Ground-state phase diagram of the 4-state Potts model on the Shastry–Sutherland lattice

The infinite Shastry–Sutherland lattice has sites (1,−2), (−2,−1), (2,1), (−1,2), repeated with periods (6,0) and (0,6), with metric R² = x² + y². Each site has one of 4 colours s, and H = Σ J δ(sᵢ, sⱼ), counting each pair once, with couplings labelled by symmetry class.

class | R² | example | pairs per site
1 | 8 | (4,−1) to (2,1) | 1/2
2 | 10 | (2,1) to (−1,2) | 2
9′ | 72 | (−5,−2) to (1,4) | 1

Bound the ground-state energy per site, E₀, for all real J₁, J₂ and J₉′.

With spatial averages P = ⟨δ(sᵢ, sⱼ)⟩, the energy per site is E = (1/2)J₁P₁ + 2J₂P₂ + J₉′P₉′. An inequality that holds in every state of a small cluster can be averaged over all the cluster's symmetry images. That makes it a linear constraint on these moments in any configuration, periodic or not. Below, a, b, c, … are the values on a cluster's sites, in order, and brackets give the classes of their pairs.

On the triangle a (2,1), b (−1,2), c (1,4) [bc in class 1; ab, ac in 2], weights −1, 1, 1 give ⟨Σ N²⟩ = 3 + 2P₁ − 4P₂ ≥ 1, or L₁ = 1 + P₁ − 2P₂ ≥ 0. Here N is the total weight of the sites of one colour, and 4 integers with a given sum have the least Σ N² when as equal as possible.
On the 4-site cluster a (4,−1), b (2,1), c (−1,2), d (−2,5) [ab in 1; bc, cd in 2; da in 9′], one of a = b, b = c, c = d, d ≠ a must fail. Their failure rates obey (1 − P₁) + 2(1 − P₂) + (P₉′) ≥ 1, or L₂ = 2 − P₁ − 2P₂ + P₉′ ≥ 0.

These, with the obvious P₁ ≥ 0, 1 − P₁ ≥ 0, P₂ ≥ 0, P₉′ ≥ 0 and 1 − P₉′ ≥ 0, enclose a polytope with 9 vertices. As E is linear, its least value at a vertex bounds E₀ from below.

vertex | k with Lₖ = 0 | P₁ | P₂ | P₉′ | E
I | 1, 2 | 1 | 1 | 1 | (J₁ + 4J₂ + 2J₉′)/2
II | – | 1 | 0 | 1 | (J₁ + 2J₉′)/2
III | 1 | 0 | 1/2 | 1 | J₂ + J₉′
IV | – | 0 | 0 | 1 | J₉′
V | 2 | 1 | 1/2 | 0 | (J₁ + 2J₂)/2
VI | – | 1 | 0 | 0 | J₁/2
VII | 1, 2 | 1/2 | 3/4 | 0 | (J₁ + 6J₂)/4
VIII | 1 | 0 | 1/2 | 0 | J₂
IX | – | 0 | 0 | 0 | 0

Periodic structures realize these:
I: colour 1 everywhere.
II: colour 1 where x ≡ 1 mod 2; otherwise colour 2 (4-site cell).
III: colour 1 where y ≡ 1 mod 3; otherwise colour 2 (4-site cell).
IV: colour 1 where x ≡ 4 mod 6; colour 2 for 2; colour 3 for 5; otherwise colour 4 (4-site cell).
V: colour 1 where y ≡ 1, 8, 10, 11 mod 12; otherwise colour 2 (8-site cell).
VI: colour 1 where y ≡ 1, 11 mod 12; colour 2 for 2, 4; colour 3 for 8, 10; otherwise colour 4 (8-site cell).
VII: colour 1 where y ≡ 1, 2, 4, 5 mod 12; otherwise colour 2 (8-site cell).
VIII: colour 1 where y ≡ 1, 2 mod 12; colour 2 for 7, 8; colour 3 for 10, 11; otherwise colour 4 (8-site cell).
IX: colour 1 where y ≡ 4, 11 mod 12; colour 2 for 1, 8; colour 3 for 2, 7; otherwise colour 4 (8-site cell).

As all 9 are realized, the bound is always exact. A realized vertex is a ground state wherever no adjacent vertex (in brackets) is lower, for example:
III: J₁ + 2J₂ ≥ 0 (I), J₂ ≤ 0 (IV), J₉′ ≤ 0 (VIII).
IV: J₁ ≥ 0 (II), J₂ ≥ 0 (III), J₉′ ≤ 0 (IX).
V: J₂ + J₉′ ≥ 0 (I), J₂ ≤ 0 (VI), 2J₂ ≥ J₁ (VII).
VI: J₉′ ≥ 0 (II), J₂ ≥ 0 (V), J₁ ≤ 0 (IX).
VII: J₁ + 2J₂ + 4J₉′ ≥ 0 (I), J₁ ≥ 2J₂ (V), J₁ + 2J₂ ≤ 0 (VIII).
VIII: J₉′ ≥ 0 (III), J₁ + 2J₂ ≥ 0 (VII), J₂ ≤ 0 (IX).
IX: J₉′ ≥ 0 (IV), J₁ ≥ 0 (VI), J₂ ≥ 0 (VIII).

The last table starts from the box in which each moment has its own range, and admits the Lₖ by cluster size. It counts the region's vertices and those that a structure realizes. The searches whose results were kept took under 0.01 s, with candidate clusters and inequalities already listed.

inequalities | vertices | realized | relative volume
none | 8 | 5 | 1.41
up to 3 sites | 8 | 7 | 1.06
up to 4 sites | 9 | 9 | 1.00